Moment hierarchy for the spin-1/2 anisotropic XY model in a field on the deltoidal trihexagonal lattice, J = (1, 1), η = 0.25, h = 0.8

Spins 1/2 with Pauli matrices X, Y, Z sit on the infinite deltoidal trihexagonal lattice (the dual of the tiling 3.4.6.4). Its 2D cell has six sites (A, B1 to B3, C1, C2), and B1(−1,1) is B1 shifted by (−1,1) cells. Each cell's twelve bonds form two symmetry classes:
class 1, J₁ = 1: A–B1, A–B1(−1,1), A–B2, A–B2(−1,0), A–B3, A–B3(0,1) (making a connected net)
class 2, J₂ = 1: B1–C1, B1–C2, B2–C1(0,1), B2–C2, B3–C1, B3–C2(−1,0) (making a connected net)
H = Σ J (XᵢXⱼ + η YᵢYⱼ) − h Σ Zᵢ counts each bond once, with η = 0.25 and h = 0.8. Bound the ground-state energy per site, e.

Bounds and proved ranges are rounded outwards (lower ends down, upper ends up). Gaps and percentages come from the printed numbers.

Let x₁, x₂ be the means of ⟨XX⟩ over each class, y₁, y₂ those of ⟨YY⟩ over each class and m(A), m(B), m(C) those of ⟨Z⟩ over each letter's sites. Then e = x₁ + x₂ + 0.25 y₁ + 0.25 y₂ − (2/15)m(A) − 0.4 m(B) − (4/15)m(C). Squares give a first bound. Products are symmetrized, so that anticommuting strings cancel, and a string outside H is bounded by ±1.
Call A site 0 and B1, B2, B3, B2(−1,0), B3(0,1), B1(−1,1) sites 1 to 6, with T₁ = X₀X₁+X₀X₂+X₀X₃+X₀X₄+X₀X₅+X₀X₆, T₂ = Y₀Y₁+Y₀Y₂+Y₀Y₃+Y₀Y₄+Y₀Y₅+Y₀Y₆ and T₃ = Z₀. For V = −2.57 − 0.37 T₁ − 0.08 T₂ + T₃,
  0 ≤ V² = 6.6049 + 1.9018 T₁ + 0.4112 T₂ − 5.14 T₃ + 0.1369 T₁² + 0.0592 T₁T₂ − 0.74 T₁T₃ + 0.0064 T₂² − 0.16 T₂T₃ + T₃².
On average T₁ = 6x₁, T₂ = 6y₁, T₃ = m(A), T₁² ≤ 36, T₁T₂ ≤ 6, T₁T₃ = 0, T₂² ≤ 36, T₂T₃ = 0 and T₃² = 1, so 11.4108 x₁ + 2.4672 y₁ − 5.14 m(A) ≥ −13.1189.
Call B1 site 0 and A, A(1,−1), C1, C2 sites 1 to 4, with T₁ = X₀X₁+X₀X₂, T₂ = X₀X₃+X₀X₄, T₃ = Y₀Y₁+Y₀Y₂, T₄ = Y₀Y₃+Y₀Y₄ and T₅ = Z₀. For V = −3.3 − 0.89 T₁ − 0.59 T₂ − 0.22 T₃ − 0.31 T₄ + T₅,
  0 ≤ V² = 10.89 + 5.874 T₁ + 3.894 T₂ + 1.452 T₃ + 2.046 T₄ − 6.6 T₅ + 0.7921 T₁² + 1.0502 T₁T₂ + 0.3916 T₁T₃ + 0.5518 T₁T₄ − 1.78 T₁T₅ + 0.3481 T₂² + 0.2596 T₂T₃ + 0.3658 T₂T₄ − 1.18 T₂T₅ + 0.0484 T₃² + 0.1364 T₃T₄ − 0.44 T₃T₅ + 0.0961 T₄² − 0.62 T₄T₅ + T₅².
On average T₁ = 2x₁, T₂ = 2x₂, T₃ = 2y₁, T₄ = 2y₂, T₅ = m(B), T₁² ≤ 4, T₁T₂ ≤ 4, T₁T₃ ≤ 2, T₁T₄ = 0, T₁T₅ = 0, T₂² ≤ 4, T₂T₃ = 0, T₂T₄ ≤ 2, T₂T₅ = 0, T₃² ≤ 4, T₃T₄ ≤ 4, T₃T₅ = 0, T₄² ≤ 4, T₄T₅ = 0 and T₅² = 1, so 11.748 x₁ + 7.788 x₂ + 2.904 y₁ + 4.092 y₂ − 6.6 m(B) ≥ −23.29.
Call C1 site 0 and B1, B3, B2(0,−1) sites 1 to 3, with T₁ = X₀X₁+X₀X₂+X₀X₃, T₂ = Y₀Y₁+Y₀Y₂+Y₀Y₃ and T₃ = Z₀. For V = −2.2 − 0.65 T₁ − 0.01 T₂ + T₃,
  0 ≤ V² = 4.84 + 2.86 T₁ + 0.044 T₂ − 4.4 T₃ + 0.4225 T₁² + 0.013 T₁T₂ − 1.3 T₁T₃ + 0.0001 T₂² − 0.02 T₂T₃ + T₃².
On average T₁ = 3x₂, T₂ = 3y₂, T₃ = m(C), T₁² ≤ 9, T₁T₂ ≤ 3, T₁T₃ = 0, T₂² ≤ 9, T₂T₃ = 0 and T₃² = 1, so 8.58 x₂ + 0.132 y₂ − 4.4 m(C) ≥ −9.6824.
Multiplying by 0.02594, 0.05993 and 2/33 and adding gives e ≥ −2.32289 + R, with the remainder R = −0.00006 x₁ + 0.01327 x₂ + 0.01197 y₁ − 0.00324 y₂ − 0.000002 m(A) − 0.00447 m(B) (rounded away from zero). Since x₁ ≤ 1, x₂ ≥ −1, y₁ ≥ −1, y₂ ≤ 1, m(A) ≤ 1 and m(B) ≤ 1, R ≥ −0.03302. So e ≥ −2.3560.

Any state bounds e from above. These repeat a unit along the given cell vectors, perhaps with commuting or disjoint gates on top, so that interval arithmetic can evaluate them on the infinite lattice.
optimized unit | repeated by | e ≤
six unentangled spins | (1,0) (0,1) | −2.0842
six spins with 12 commuting gates exp(−iθSᶻSᶻ), one a bond, in local axes | (1,0) (0,1) | −2.0912
one 16-site and one 8-site cluster | (2,−2) (1,1) | −2.0891
one 16-site and one 8-site cluster joined by four 4-site and two 2-site gates | (2,−2) (1,1) | −2.0910

The matrix ⟨P†Q⟩ over any list of operators is positive semidefinite in every state. A ground state averaged over symmetries keeps its energy, so entries can be equated under translations and 12 point operations, and many vanish or coincide by spin symmetries and time reversal. Optimizing over the remaining entries, or moments, is a semidefinite program, whose dual certificate is verified in interval arithmetic. Lists are centred on A, B1 and C1, with 1 included, and reach is the sum of an operator's sites' distances from the centre, in bonds. For example, with A, B1, B2, B3 as sites 0 to 3, the matrix's real part includes
P \ Q | X₀ | X₁ | X₂ | iZ₀Y₂ | iZ₀Y₃
X₀ | 1 | x₁ | x₁ | y₁ | y₁
X₁ | x₁ | 1 | ⟨X₁X₂⟩ | 0 | 0
X₂ | x₁ | ⟨X₁X₂⟩ | 1 | −⟨Z₀Z₂⟩ | 0
iZ₀Y₂ | y₁ | 0 | −⟨Z₀Z₂⟩ | 1 | ⟨Y₂Y₃⟩
iZ₀Y₃ | y₁ | 0 | 0 | ⟨Y₂Y₃⟩ | 1

rung | operators added (how many at each centre) | moments | e ≥ | relative gap to −2.0912 | seconds
1 | X, Y, Z to reach 1 (21+15+12); H's own bond strings to reach 1 (12+8+6) | 43 | −2.1304 | 1.9% | <0.1
2 | X, Y, Z to reach 2 (57+45+30) | 122 | −2.1300 | 1.9% | 0.1
3 | other Pauli strings on bonds to reach 1 (42+28+21) | 213 | −2.0986 | 0.35% | 0.2
4 | products of spins two steps apart to reach 2 (243+144+81) | 1108 | −2.0923 | 0.053% | 2
5 | H's own bond strings to reach 3 (48+36+24); other Pauli strings on bonds to reach 3 (168+126+84); three-spin products to reach 2 (405+162+81) | 4386 | −2.0915 | 0.014% | 40
Three-spin products live on connected triples.

Starting from rung 4's −2.0923, each group of operators is either dropped or extended by one shell, and the extensions' gains were used to choose rung 5:
operators | e ≥ if dropped | next reach (how many) | moments | e ≥ if extended
X, Y, Z | −2.0929 | 3 (129+93+66) | 1792 | −2.0922
H's own bond strings | −2.0926 | 3 (48+36+24) | 1589 | −2.0918
other Pauli strings on bonds | −2.0941 | 3 (168+126+84) | 2324 | −2.0918
products of spins two steps apart | −2.0986 | not run | – | –
three-spin products | absent | 2 (405+162+81) | 1234 | −2.0918
Dropping products of spins two steps apart costs most, 0.0063 or 573% of that rung's gap. Adding other Pauli strings on bonds gained 0.0314 at first, but only 0.0018 of that is lost by dropping them now.

Rung 5 raises the −2.3560 worked out above to −2.0915, with a separate certificate that isn't printed. So −2.0915 ≤ e ≤ −2.0912. Minimizing and maximizing a mean under rung 4 and e ≤ −2.0912 bounds it too.
symmetry-averaged mean | rung 5, uncertified | best trial state | proved range
x₁ | −0.968 | −0.968 | −0.977 to −0.957
x₂ | −0.943 | −0.944 | −0.956 to −0.928
y₁ | −0.030 | −0.028 | not run
y₂ | −0.041 | −0.039 | not run
m(A) | 0.129 | 0.129 | not run
m(B) | 0.193 | 0.193 | not run
m(C) | 0.255 | 0.255 | 0.209 to 0.299
XX on A–C1 (2 steps) | 0.954 | not run | 0.939 to 0.966
XX on A–A(1,0) (2 steps) | 0.978 | not run | 0.962 to 0.990
XX on A–B1(−1,0) (3 steps) | −0.968 | not run | −0.978 to −0.955
XX on A–B1(1,0) (3 steps) | −0.968 | not run | not run
XX on A–C1(1,0) (4 steps) | 0.954 | not run | not run

At other values of h, rung 4 and a state with commuting gates, its repeating unit and angles chosen afresh for each row, give these bounds, beside some of the rung's uncertified means:
h | e ≥ | e ≤ | relative gap | m(A) | m(B) | m(C) | XX on A–C1
0.2 | −2.0167 | −2.0151 | 0.079% | 0.03 | 0.05 | 0.06 | 0.99
0.4 | −2.0318 | −2.0303 | 0.074% | 0.06 | 0.10 | 0.13 | 0.98
0.6 | −2.0569 | −2.0557 | 0.058% | 0.09 | 0.14 | 0.19 | 0.97
1 | −2.1380 | −2.1370 | 0.047% | 0.16 | 0.24 | 0.32 | 0.93
1.2 | −2.1941 | −2.1930 | 0.050% | 0.20 | 0.29 | 0.38 | 0.90
1.6 | −2.3374 | −2.3363 | 0.047% | 0.27 | 0.40 | 0.50 | 0.83